Exactly solvable pieces for the SU(3) Heisenberg model on a bond-depleted body-centred cubic lattice, J = (1, 1/3, 1, 1/2)

SU(3) spins, each with three colours, sit on an infinite body-centred cubic lattice with 1/5 of its bonds removed. Its 3D cell has five sites (A1, A2, B1, B2, C), and B1(1,1,0) is B1 shifted by (1,1,0) cells. Each cell's 16 bonds form four symmetry classes:
class 1, J₁ = 1: A1–B1, A1–B1(1,1,0), A2–B2, A2–B2(1,−1,0) (making chains)
class 2, J₂ = 1/3: A1–A2, A1–A2(−1,0,0), A1–A2(0,1,0), A1–A2(−1,1,0) (making sheets)
class 3, J₃ = 1: A1–B1(1,0,0), A1–B1(0,1,0), A2–B2(1,0,0), A2–B2(0,−1,0) (making chains)
class 4, J₄ = 1/2: B1–C, B1–C(1,1,0), B2–C(1,0,1), B2–C(0,1,1) (making sheets)
H = Σ J Pᵢⱼ counts each bond once, and Pᵢⱼ swaps two sites' colours. Bound the ground-state energy per site, e.

Decimal bounds are rounded outwards (lower ones down, upper ones up). Gaps and percentages come from the printed numbers.

Let pₖ be the mean of ⟨P⟩ over class k. The classes have 4/5, 4/5, 4/5 and 4/5 bonds per site, so e = (4/5)p₁ + (4/15)p₂ + (4/5)p₃ + (2/5)p₄. An operator inequality on a small piece, averaged over its symmetry copies, constrains p₁, p₂, p₃ and p₄ in any state. Minimizing e under such constraints gives a lower bound. A piece's sites are numbered as listed. The sum C of all swaps within a set equals Σ (column − row) over the boxes of its Young diagram, which has at most three rows, and subsets' diagrams combine by the Littlewood–Richardson rule. Diagrams are given by row lengths, in the order of the C terms.

Single bonds allow −1 ≤ p₁, p₂, p₃, p₄ ≤ 1, so e ≥ −34/15, with the optimum p = (−1, −1, −1, −1).

Stars.
(a) On the four-arm star {A1, B1, B1(1,0,0), B1(0,1,0), B1(1,1,0)}, P₁₂+P₁₃+P₁₄+P₁₅ = C(1…5) − C(2…5) has minimum −2, at [2,2,1] [2,2] (C = −2, 0) and [3,1,1] [3,1] (C = 0, 2), and next −1, at [4,1] [4] (C = 5, 6). Its bonds 1–2, 1–5 (class 1) and 1–3, 1–4 (class 3) give 2p₁ + 2p₃ ≥ −2, which the last optimum's −4 violates.
(b) On the six-arm star {B1, A1, C, A1(−1,0,0), A1(0,−1,0), A1(−1,−1,0), C(1,1,0)}, P₁₂+P₁₃+P₁₄+P₁₅+P₁₆+P₁₇ = C(1…7) − C(2…7) has minimum −2, at [3,3,1] [3,3] (C = 1, 3), [4,2,1] [4,2] (C = 3, 5) and [5,1,1] [5,1] (C = 7, 9), and next −1. Its bonds 1–2, 1–6 (class 1), 1–4, 1–5 (class 3) and 1–3, 1–7 (class 4) give 2p₁ + 2p₃ + 2p₄ ≥ −2, which the last optimum's −6 violates.
(c) On the eight-arm star {A1, A2, B1, A2(−1,0,0), A2(0,1,0), B1(1,0,0), B1(0,1,0), A2(−1,1,0), B1(1,1,0)}, P₁₂+P₁₃+P₁₄+P₁₅+P₁₆+P₁₇+P₁₈+P₁₉ = C(1…9) − C(2…9) has minimum −2, at [4,4,1] [4,4] (C = 6, 8), [5,3,1] [5,3] (C = 8, 10), [6,2,1] [6,2] (C = 12, 14) and others, and next −1. Its bonds 1–3, 1–9 (class 1), 1–2, 1–4, 1–5, 1–8 (class 2) and 1–6, 1–7 (class 3) give 2p₁ + 4p₂ + 2p₃ ≥ −2, which the last optimum's −8 violates.
By (a), (b) and (c), e = (2/15)(2p₁ + 2p₃) + (1/5)(2p₁ + 2p₃ + 2p₄) + (1/15)(2p₁ + 4p₂ + 2p₃) ≥ −4/15 − 2/5 − 2/15 = −4/5, now at p = (0, 0, −1, 0).

Complete multipartite pieces.
(d) On the square {A1, B2, A2(−1,0,0), A2(0,1,0)} (opposite corners first), P₁₃+P₁₄+P₂₃+P₂₄ = C(1…4) − C(3,4) − C(1,2) has minimum −2, at [2,1,1] [2] [1,1] (C = −2, 1, −1) and [2,2] [2] [2] (C = 0, 1, 1), up to swapping like groups of sites, and next 0, for example at [2,1,1] [1,1] [1,1] (C = −2, −1, −1). Its bonds 1–3, 1–4 (class 2) and 2–3, 2–4 (class 3) give 2p₂ + 2p₃ ≥ −2, which the last optimum's −2 just meets.
They gain nothing, as p = (0, 0, −1, 0) still satisfies all 10 inequalities kept for these pieces. The others aren't listed here.

Trial states give upper bounds.
A group of n sites, antisymmetrized in n colours, has P = −1 inside. Between groups of n and m sites with s colours in common, ⟨P⟩ = s/(nm).
Colour {A1, A1(1,1,0), B1(1,1,0)} with 1,2,3, {A2, B2(0,−1,0), C(0,0,1)} with 1,2,3, {B1, B1(0,−1,0), A1(−1,−1,0)} with 1,2,3, {B2, A2(−1,1,0), C(0,1,1)} with 1,2,3 and {C, A2(0,0,−1), B2(0,−1,−1)} with 1,2,3, and repeat by (1,0,0), (0,3,0) and (0,1,−1). Then p₁ = (4 × (−1) + 8 × 1/3)/12 = −1/9, p₂ = 1/3, p₃ = (3 × (−1) + 9 × 1/3)/12 = 0 and p₄ = (3 × (−1) + 9 × 1/3)/12 = 0, so e ≤ 0.
Random colours have e = 34/45, and the trial state gains 34/45 on that.

Each row keeps the pieces above it, except in the last column. Gaps run from the exact fractions above to the 0 of the trial state, relative to that gain.
pieces added | inequalities kept for these pieces (the strongest for each left side) | e ≥ | gap | e ≥ from these and single bonds
single bonds | 8 | −2.2667 | 300% | −2.2667
stars | 29 | −0.8000 | 106% | −0.8000
complete multipartite pieces | 10 | −0.8000 | 106% | −1.2000
The last column also rests on:
  2p₁ + 2p₃ ≥ −2, from equal weights on the square {A1, A1(1,0,0), B1(1,0,0), B1(1,1,0)} (opposite corners first)
  2p₁ + 2p₄ ≥ −2, from equal weights on the square {A1, C(1,1,0), B1, B1(1,1,0)} (opposite corners first)
  for complete multipartite pieces, e = (2/15)p₄ + (2/15)(2p₂ + 2p₃) + (4/15)(2p₁ + 2p₃) + (2/15)(2p₁ + 2p₄) ≥ −2/15 − 4/15 − 8/15 − 4/15 = −6/5
Of the inequalities kept in all rows together, 33 aren't printed above, as no bound in the table needs them.

So −0.8000 ≤ e ≤ 0.0000. The trial state leaves slack 16/9 in (a), 16/9 in (b) and 28/9 in (c). Multiplied by 2/15, 1/5 and 1/15, that is 30%, 44% and 26% of the gap of 4/5. With e ≤ 0, single bonds and the lettered inequalities force p₂ ≥ −0.900.

With unweighted pieces alone, the bound depends on the number of colours as follows:
colours | inequalities that decide | e ≥
2 | 2p₁ + 2p₃ ≥ −1 (four-arm star); 2p₁ + 2p₃ + 2p₄ ≥ −1 (six-arm star); 2p₁ + 4p₂ + 2p₃ ≥ −1 (eight-arm star) | −2/5
3 | 2p₁ + 2p₃ ≥ −2 (four-arm star); 2p₁ + 2p₃ + 2p₄ ≥ −2 (six-arm star); 2p₁ + 4p₂ + 2p₃ ≥ −2 (eight-arm star) | −4/5
4 | 2p₁ + 2p₃ ≥ −3 (four-arm star); 2p₁ + 2p₃ + 2p₄ ≥ −3 (six-arm star); 2p₁ + 4p₂ + 2p₃ ≥ −3 (eight-arm star) | −6/5
5 | p₁ ≥ −1 (bond); p₃ ≥ −1 (bond); 2p₁ + 2p₃ + 2p₄ ≥ −4 (six-arm star); 2p₁ + 4p₂ + 2p₃ ≥ −4 (eight-arm star) | −8/5
6 | p₁ ≥ −1 (bond); p₃ ≥ −1 (bond); 2p₁ + 2p₃ + 2p₄ ≥ −5 (six-arm star); 2p₁ + 4p₂ + 2p₃ ≥ −5 (eight-arm star) | −28/15
8 | p₁ ≥ −1 (bond); p₃ ≥ −1 (bond); p₄ ≥ −1 (bond); 2p₁ + 4p₂ + 2p₃ ≥ −7 (eight-arm star) | −11/5